An infinite flat honeycomb sheet of InAs, with a cell of 8.2 bohr and model ions

The sheet has two axes of 8.2 bohr at 120°, and each cell holds In at (1/3, 2/3, 0) and As at (2/3, 1/3, 0), given as two fractions of those axes and a height z in bohr. The atoms are clamped model ions, with Z = 3, r_c = 1.1 for In, and Z = 5, r_c = 0.9 for As. They repel as point charges, and attract an electron by −Z[erf(2r/r_c + 2) + erf(2r/r_c − 2)]/2r. Electrons, N = 8 per cell, move in all of three-dimensional space with kinetic energy p²/2 and repulsion 1/r (atomic units). Bound the ground-state energy per cell, e, in the limit of large periodic supercells.

Bounds are rounded outwards (lower ones down, upper ones up). Gaps and percentages come from the printed numbers.

From below. Replace the repulsion by erf(r/s)/r with s = 1.8, which is smaller and has a positive Fourier transform. Its energy then lies above its tangent at any reference charge (Onsager). Neutralize each ion by Gaussian clouds ∝ exp(−r²/w²), with the charges In 3 (w = 2.6); As 5 (w = 1.8). The electrons become independent, and a cloud of charge q adds q erf(r/√(w² + s²))/r to its ion's potential, which makes it short-ranged:

r | 0.5 | 1 | 2 | 3 | 5
In | 0.69 | −0.16 | −0.54 | −0.18 | −0.015
As | 1.1 | −1.0 | −0.67 | −0.16 | −0.0055

The constants per cell are −N/(s√π) = −2.508 for the electrons' self-energy, −5.764 for the clouds', and 0.643 from the leftover repulsions Σqq′ erfc(d/√(w² + w′² + s²))/d between sites at distance d. They come from these pairs, at unrounded d:

pair | d | number per cell | energy
In–As | 4.734 | 3 | 0.625
In–In | 8.200 | 3 | 0.015
As–As | 8.200 | 3 | 0.002
In–As | 9.469 | 3 | 0.001
others | – | – | 1×10⁻⁵

Neumann walls can only lower the levels, so cut space at a centred slab of thickness 12. Outside it the potential exceeds −0.0045, so nothing there lies below the Fermi level, −0.126. Each screened ion's potential is negative from the walls on, so adding its mirror images lowers the potential inside and makes it periodic. Those bands are certified with 1809 cosine and plane waves, where a Schur complement for the others costs 0.0019, and on 81 k-points, where concavity in k costs 0.013. With both allowances they sum to at least −2.388, and the occupied ones, with all but the farthest waves' part of that complement, are:

band | parity | near k = 0 | sampled range | electrons | energy
1 | even in z | −0.559 | −0.559 to −0.536 | 2 | −1.089
2 | even in z | −0.183 | −0.315 to −0.183 | 2 | −0.577
3 | even in z | −0.183 | −0.243 to −0.183 | 2 | −0.423
4 | odd in z | −0.169 | −0.169 to −0.126 | 1.98 | −0.282
5 | even in z | −0.146 | −0.146 to 0.028 | 0.02 | −0.004
The energies total −2.375. Concavity, the farthest waves and rounding take off another 0.013.

From above. Take Bloch orbitals that vanish on the walls (1688 waves, periodic parts frozen around each of 25 k-points). Confining the electric field to the slab can only raise its energy (Thomson), which bounds the electrostatics by an Ewald sum over mirror images, whose cores only repel. The freezing damps exchange at separation r by no more than a factor 1 − (r/19)², and what lies beyond is negative and dropped.

trial state | kinetic | ions and Hartree ≤ | exchange ≤ | e ≤ | time
unpolarized | 2.772 | −8.856 | −1.950 | −8.03 | 11 s

The lower bound depends on the clouds as follows, each with its own s. The sums list the three constants in the order above, and gaps are relative to the trial state's exchange energy.

clouds | s | constants + bands | e ≥ | gap to −8.03, over 1.950 | time
points (w = 0) | 2.5 | −1.805 − 7.673 + 0.070 − 1.585 | −11.00 | 152% | 5 s
In 3 (w = 2.6); As 5 (w = 1.8) | 1.8 | −2.508 − 5.764 + 0.643 − 2.388 | −10.02 | 102% | 6 s

At fixed clouds, s trades two losses, measured here in the best trial state: the dropped repulsion erfc(r/s)/r, mirror images included, and the energy of the density's fluctuations about its mean.

s | dropped repulsion | fluctuations | constants + bands | e ≥
0.81 | 0.167 | 3.77 | −5.572 − 6.629 + 0.390 − 0.581 | −12.40
1.3 | 0.437 | 1.84 | −3.472 − 6.237 + 0.488 − 1.193 | −10.42
1.8 | 0.835 | 1.05 | −2.508 − 5.764 + 0.643 − 2.388 | −10.02
2.2 | 1.23 | 0.730 | −2.052 − 5.377 + 0.811 − 3.565 | −10.19
2.7 | 1.79 | 0.494 | −1.672 − 4.914 + 1.079 − 5.167 | −10.68

The walls can also be moved in. The spreads are the electrons' uncertified rms z.

slab | potential outside ≥ | e ≥ (Neumann) | spread | e ≤ (Dirichlet) | spread
7 | −0.18 | −10.20 | some at the floor | −7.78 | 1.27
10 | −0.021 | −10.03 | 1.48 | −8.01 | 1.45
12 | −0.0045 | −10.02 | 1.46 | −8.03 | 1.50

So −10.02 ≤ e ≤ −8.03, a gap of 0.249 per electron. Per cell it is 102% of the trial exchange energy and 25% of the upper bound's size. Narrowing the slab to 7 costs 0.18 below and 0.25 above, and there the proved floor outside, which is not sharp, limits the Fermi level. At s = 1.8 the two losses make up 42.0% and 52.8% of the gap, and the band sum's allowances 0.7%, which leaves 4.5% for the rest.